Free energy of the Ashkin–Teller model on the square lattice

The infinite square lattice has a site at each integer (x,y). Bonds join sites that differ by (1,0) or (0,1). Each site has an arrow at 0, 1, 2 or 3 right angles. δᵢⱼ is 1 for parallel arrows, oᵢⱼ is 1 for opposite ones, and both are otherwise 0. The Boltzmann weight has a factor (3/4)^δᵢⱼ · 2^oᵢⱼ for each bond. Bound κ = lim Z^(1/N), where Z sums these weights on a rectangle of N sites with free boundaries. The free energy per site is −kT ln κ.

Bounds are rounded outwards (lower ones down, upper ones up), and the gaps between them come from the printed numbers.

Let λₙ and μₙ be the growth factors of Z per row on an open strip and on a cylinder, with rows of n sites. Building Z column by column instead uses a matrix S that is symmetric, because the weights are mirror symmetric. Rayleigh's principle for S, with half of a strip as trial vector, gives κ^(n−m) ≥ λₙ/λₘ for odd m < n, and tr Sⁿ gives κⁿ ≤ μₙ for even n (Calkin–Wilf).

Each growth factor is the top eigenvalue of a transfer matrix T. Rows equivalent under spatial symmetry, exchanging 1 with 3, exchanging 0 with 2 or exchanging 0 with 1 and 2 with 3 form one class. Entry (i, j) sums the weights of all rows of class j that can follow one of class i.

Strip of 1, on 0 alone: λ₁ = 19/4.
Strip of 2, on 00, 01, 02: 64T = [315 704 640; 264 740 704; 240 704 840] maps (37, 38, 40) to (64007, 66048, 69232), so 64007/37 ≤ 64λ₂ ≤ 66048/38. Numerically, λ₂ ≈ 27.088.
Cylinder of 2, joined both ways round, on 00, 01, 02: 256T = [945 2816 5120; 792 2960 5632; 720 2816 6720] maps (48, 51, 56) to (475696, 504368, 554496), so 504368/51 ≤ 256μ₂ ≤ 475696/48. Numerically, μ₂ ≈ 38.668.
Cylinder of 3, on 000, 001, 002, 012: 4096T = [18009 134784 225792 282624; 12636 131088 231168 314368; 10584 115584 278592 333824; 9936 117888 250368 349568] maps (49, 51, 55, 54) to (35436681, 36994764, 39762456, 39146064), so 39762456/55 ≤ 4096μ₃ ≤ 36994764/51. Numerically, μ₃ ≈ 176.82.

Each eigenvalue lies between a Rayleigh quotient and the largest ratio (Tv)ᵢ/vᵢ of a positive vector (Collatz–Wielandt), and what follows uses those enclosures unrounded, or the exact values. The table takes the best m, and gives the least gap so far in ln κ over the estimated entropy, Δ ≈ 1.2 per site. The time at n = 5 includes finding μ₅.
n | m | κ ≥ | κ ≤ | gap/Δ | time
2 | 1 | 5.7027 | 6.2184 | 7.2% | <0.01 s
3 | 1 | 5.7058 | – | 7.2% | <0.01 s
4 | 3 | 5.7096 | 5.7421 | 0.47% | <0.01 s
5 | 3 | 5.7096 | – | 0.47% | 0.03 s
6 | 5 | 5.7097 | 5.7133 | 0.053% | 0.1 s
7 | 5 | 5.7097 | – | 0.053% | 0.1 s
8 | 7 | 5.70976 | 5.71025 | 0.0072% | 2 s
9 | 7 | 5.70976 | – | 0.0072% | 2 s

Parity matters here: μ₃^(1/3) = 5.613 is below κ.

Altogether 5.70976 ≤ κ ≤ 5.71025, so 1.742176 ≤ ln κ ≤ 1.742263. With all weights raised to the powers 1 ∓ 0.02, μ₈ gives κ ≤ 5.64831 and κ ≤ 5.77412. As ln κ is convex in that power, chords to κ ≥ 5.70976 bound its slope, the mean log weight per site: 0.541 ≤ ⟨ln w⟩ ≤ 0.561. So the entropy has 1.181 ≤ ln κ − ⟨ln w⟩ ≤ 1.202.